Bounds on ground-state correlations in the t–J model on the chain at n = 3/5

Spin-½ electrons move on an infinite one-dimensional lattice, and the operators c are projected so that no site is doubly occupied. The bonds are j–(j+1). Each site has two bonds.

  H = Σ_bonds [−t T_ij + J(S_i·S_j − (1/4) n_i n_j)],

with T_ij = Σ_σ (c†_iσ c_jσ + h.c.), n_i = n_i↑ + n_i↓ and S_i the spin at i. Here t = 1 and J = 1. There are n = 3/5 electrons per site, and e is the ground-state energy per site. What can be proved about ⟨S_0·S_1⟩ and ⟨n_0 n_1⟩ and about other local means, in any ground state averaged over the translations and point symmetries of H?

Bounds and proved ranges are rounded outwards (lower ends down, upper ends up), and a tiny safety margin can shift even round values. Percentages and ratios come from the printed numbers.

Averaging also over spin rotations changes none of the means bounded here. The state's expectation values (moments) have the given density, and obey four more kinds of constraint. Minimizing and maximizing a mean over all symmetric moments that do so is a semidefinite program, whose dual certifies the range.

Positivity: ⟨O†O⟩ ≥ 0 for every O on one bond, and for all linear combinations of the following. Operators are taken from windows: those of radius 0 to 9, counted in bonds, around the sites 0 1 2 3 4 5 hold 6, 8, 10, 12, …, 22 and 24 sites. The largest supplies c_i. That of radius 6 supplies S_i; n_i; c†_i c_j; c_i c_j; ñ_i c_j; S_i c_j; S_i S_j. Here a pair i, j is a bond; ñ_i = n_i − 2/3. Adjoints and all spin components are included. Positivity is also imposed for all O on the sites 0 1 2 3 4. These involve 750 moments and give e ≥ −0.8222.

Energy: a ground state lies below every trial state. Uncorrelated sites, filled at random, have energy −0.09. A Fermi sea with one fixed spin direction on each site (a net spin of 0.30 per site) gives e ≤ −0.6054. Matrix-product states of bond dimension 16, 40 and 100 give e ≤ −0.8059, −0.8078 and −0.8081. So the moments' energy is held below −0.8081.

Stationarity: ⟨[H, O]⟩ = 0 for every number-conserving O. A search among O of low degree gave four independent equations with no new moments, raising the bound to −0.8219.

Stability: the state is a ground state of H − μN for some chemical potential μ, so ⟨O†[H − μN, O]⟩ ≥ 0. This is imposed for linear combinations of one-site operators from the window of radius 6. Since μ is unknown, they have to conserve N. For Hermitian O it is the sum rule ⟨[O, [H, O]]⟩ ≥ 0:
  O = n_0 gives 2⟨T_01⟩ ≥ 0;
  O = Sᶻ_0 gives 0.5⟨T_01⟩ − (4/3)⟨S_0·S_1⟩ ≥ 0.

The table has the proved ranges as constraints are added, and then as some are weakened again.
constraints | ⟨S_0·S_1⟩ | ⟨n_0 n_1⟩ | seconds
single bonds and energy | −0.2940 to 0.0420 | 0.1999 to 0.3920 | <0.1
positivity and energy | −0.1680 to −0.1305 | 0.2558 to 0.3090 | 6
+ stationarity | −0.1611 to −0.1370 | 0.2697 to 0.3025 | 6
+ stability | −0.1611 to −0.1370 | 0.2697 to 0.3025 | 7
all four, with the mean-field ceiling −0.6054 | −0.2228 to 0.0686 | 0.2395 to 0.4649 | 6
no energy ceiling | −0.2697 to 0.1126 | 0.1999 to 0.6001 | 4
no energy ceiling and no stability | −0.2697 to 0.1501 | 0.1999 to 0.6001 | 4
For ⟨S_0·S_1⟩, stationarity narrows the range by 36%. With no ceiling it is 16 times as wide, and there stability cuts 8.9% of the range. For ⟨n_0 n_1⟩, stationarity narrows the range by 38%. With no ceiling it is 12 times as wide.

With all constraints, the proved ranges are these, beside uncertified values.
mean | bonds apart | proved range | best trial state | mean field
⟨T_01⟩ | 1 | 0.571 to 0.602 | 0.591 | 0.605
⟨T_02⟩ | 2 | 0.262 to 0.366 | 0.311 | −0.187
⟨T_03⟩ | 3 | −0.025 to 0.165 | 0.071 | −0.125
⟨T_04⟩ | 4 | −0.242 to 0.019 | −0.100 | 0.151
⟨S_0·S_1⟩ | 1 | −0.1611 to −0.1370 | −0.1464 | 0.0671
⟨S_0·S_2⟩ | 2 | −0.107 to −0.051 | −0.070 | 0.088
⟨S_0·S_3⟩ | 3 | −0.032 to 0.055 | 0.018 | 0.089
⟨S_0·S_4⟩ | 4 | −0.108 to 0.082 | 0.002 | 0.089
⟨n_0 n_1⟩ | 1 | 0.2697 to 0.3025 | 0.2847 | 0.2684
⟨n_0 n_2⟩ | 2 | 0.322 to 0.354 | 0.339 | 0.351
⟨n_0 n_3⟩ | 3 | 0.333 to 0.376 | 0.355 | 0.356
⟨n_0 n_4⟩ | 4 | 0.307 to 0.409 | 0.356 | 0.354

The sign of the spin correlation is antiferromagnetic for ⟨S_0·S_1⟩ and ⟨S_0·S_2⟩, and left open for ⟨S_0·S_3⟩ and ⟨S_0·S_4⟩. The ranges exclude the mean-field value of 9 of these means. The energy itself is known to 1.9% of the 0.7181 gained over the uncorrelated sites: −0.8219 ≤ e ≤ −0.8081.